A moment bootstrap for the Hubbard model on a two-dimensional net with 8-rings and two sites per cell at n = 1

Spin-½ electrons move on an infinite two-dimensional lattice with sites A and B in each cell. Each cell's bonds, with the far end's cell offset in brackets, are of two types:
  α: A–B
  β: A–A(0,1), B–B(1,1)
Each site has three bonds.

  H = −Σ_bonds t T_ij + Σ_sites (U/2) q_i²,

with T_ij = Σ_σ (c†_iσ c_jσ + h.c.) and q_i = n_i − 1. Here t = 1 and U = 6. There is n = 1 electron per site, and e is the ground-state energy per site. Which families of operators raise the lower bound on e most?

Bounds on e are rounded outwards (lower ones down, upper ones up). Gaps and percentages come from the rounded bounds.

For any operators O_a, the matrix ⟨O_a† O_b⟩ is positive semidefinite. The expectation values (moments) of a ground state averaged over the symmetries of H, particle–hole included, obey this. So the least energy of all symmetric moments that do, and that have the given density, is a lower bound, which a sum of squares certifies. Sites are named by position, so B10 is site B of cell (1,0). The equation of motion
  [c↑(A01), H] = −[c↑(A00) + c↑(B01) + c↑(A02)] + 6(n↓(A01) − ½) c↑(A01)
suggests which O to try.

Positive density matrices on single bonds, kept throughout, give e ≥ −1.8542. At that optimum the amplitudes g = ⟨c†_i↑ c_j↑⟩ around a site have Σg² = 3 × 0.4472² ≈ 0.600, above Pauli's limit ⟨n↑⟩(1 − ⟨n↑⟩) = 0.500 × 0.500 ≈ 0.250. Operators are taken from windows: those of radius 0 to 3, counted in bonds, around the sites A00 A01 hold 2, 6, 14 and 30 sites. Taking as O every c_i and c†_i in the largest window gives −1.3444. That optimum has Σg² = 3 × 0.261² ≈ 0.204. The site is empty, spin up, spin down or doubly occupied with probabilities 0.0367, 0.4633, 0.4633 and 0.0367, for which Cauchy–Schwarz allows 0.4633(√0.0367 + √0.0367)² ≈ 0.068, so no state has these moments. Adding b_iσ = (2n_i,−σ − 1)c_iσ gives −0.7299. With windows of radius 0, 1, 2 and 3 this bound is −1.8542, −0.7913, −0.7463 and −0.7299.

Upper bounds come from trial states. Uncorrelated sites, filled at random so as to minimize just the on-site terms, have energy 0. A Hartree–Fock state in a doubled cell (local spins up to 0.42, hardly any net spin) gives e ≤ −0.4736. Separate strips holding 8/9 of the bonds, in matrix-product states of bond dimension 120, give e ≤ −0.4962. A gap is the distance from a lower bound to −0.4962, relative to the energy 0.4962 gained over the uncorrelated sites.

Each round now tries every remaining family and keeps the best. One-site operators fill the window of radius 3, and the others that of radius 2, which has 13 bonds. Here a pair i, j is a bond; a triple i, j, k is any three connected sites; l is two bonds from i; S is the spin. Adjoints and all spin components are included. The 4-site ρ is the density matrix of the sites A00 B00 A01 B01. A ground state also has ⟨[H, O]⟩ = 0, which is tried for number-conserving O of low degree whose equation needs no new moments. Trials above a size limit were skipped. Each entry is the rise of the rounded lower bound, in percent of the distance 0.2337 from −0.7299 to the upper bound, and 0 stands for anything under 0.05.
family | new moments at first | round 1 | round 2 | round 3 | round 4 | round 5 | round 6
{n_i, n_i², S_i, c†_i c_j} | 214 | 0 | 0 | 0 | 0.1 | 0 | 0
{c_i c_i, c_i c_j} | 71 | 0 | 0 | 0 | 0 | 0 | 0.3
q_i c_j | 111 | 11.0 | 0.3 | 0.4 | kept | kept | kept
S_i c_j | 140 | 35.3 | kept | kept | kept | kept | kept
c†_i c_j c_j | 110 | 2.3 | 0.1 | 0.1 | 2.1 | 0.8 | kept
S_i S_j | 52 | 0 | 0 | 0 | 0 | 0 | 0
q_i q_j | 20 | 0 | 0 | 0 | 0 | 0 | 0
q_i b_j | 111 | 7.8 | 0.2 | 0.3 | 2.2 | kept | kept
c†_i c_j c_k | 1060 | 5.8 | 2.4 | not tried | not tried | not tried | not tried
q_i c_l | 204 | 1.0 | 0.4 | 0.3 | 2.1 | not tried | not tried
S_i c_l | 282 | 11.1 | 6.3 | kept | kept | kept | kept
4-site ρ | 264 | 0 | 0.5 | 0 | 0.1 | 0 | not tried
⟨[H, O]⟩ = 0 | 0 | 0 | 0 | 0 | 0 | 0 | 0.8
Once q_i c_j is in, the gain from c†_i c_j c_j grows from 0.1% to 2.1%. Once q_i c_j is in, the gain from q_i b_j grows from 0.3% to 2.2%. Most of what q_i c_j offered in round 1 is also supplied by S_i c_j. Most of what q_i b_j offered in round 1 is also supplied by S_i c_j.

In the ladder each row adds to those above it. The last columns are some uncertified means at one optimum. Sums and limits use their unrounded values.
added | moments | largest matrix | seconds for this solve alone | lower bound | gap | q_i² | T_ij on α | T_ij on β | S_i·S_j on α | S_i·S_j on β | Σg² | its Cauchy–Schwarz limit
bonds only | 13 | 4 | <0.1 | −1.8542 | 274% | 0.276 | 1.789 | 1.789 | −0.543 | −0.543 | 0.600 | 0.200
c_i | 33 | 30 | <0.1 | −1.3444 | 171% | 0.073 | 1.043 | 1.043 | −0.695 | −0.695 | 0.204 | 0.068
b_i | 74 | 60 | <0.1 | −0.7299 | 47% | 0.145 | 0.770 | 0.780 | −0.456 | −0.459 | 0.113 | 0.124
S_i c_j | 214 | 86 | 0.1 | −0.6473 | 30% | 0.164 | 0.742 | 0.767 | −0.284 | −0.294 | 0.108 | 0.137
S_i c_l | 613 | 122 | 0.6 | −0.6326 | 27% | 0.164 | 0.735 | 0.756 | −0.270 | −0.280 | 0.105 | 0.137
q_i c_j | 831 | 148 | 1 | −0.6316 | 27% | 0.163 | 0.735 | 0.754 | −0.270 | −0.281 | 0.105 | 0.137
q_i b_j | 1091 | 174 | 2 | −0.6265 | 26% | 0.162 | 0.732 | 0.745 | −0.282 | −0.287 | 0.103 | 0.135
c†_i c_j c_j | 1399 | 200 | 3 | −0.6247 | 26% | 0.163 | 0.733 | 0.746 | −0.282 | −0.289 | 0.103 | 0.136
⟨[H, O]⟩ = 0 | 1399 | 200 | 3 | −0.6228 | 26% | 0.162 | 0.727 | 0.747 | −0.281 | −0.290 | 0.103 | 0.136
A spin with three neighbours has Σ_j S_i·S_j ≥ −1.25. In the row 'b_i', a site holds a spin with probability 0.855, which allows −1.069, yet the sum is −1.374. The later rows respect this to 0.01.

From the bound −0.6228 after round 6, leaving out c_i costs 0.1433; b_i costs 0.1118; S_i c_j costs 0.0314; S_i c_l costs 0.0129; q_i c_j costs 0.0079; c†_i c_j c_j costs 0.0037; q_i b_j costs 0.0020; ⟨[H, O]⟩ = 0 costs 0.0019.

The gap 0.1266 of the best bound splits among the terms of H by the difference of their uncertified means:
term | coefficient per site | mean in the bound | in the best trial state | part of the gap
q_i² | 3 | 0.16246 | 0.13164 | −0.092
T_ij on α bonds | −0.5 | 0.72686 | 0.74603 | −0.010
T_ij on β bonds | −1 | 0.74669 | 0.51813 | 0.229

Result: −0.6228 ≤ e ≤ −0.4962, a gap of 26%. The best mean-field energy found, −0.4736, is too high by 0.0226 to 0.1492.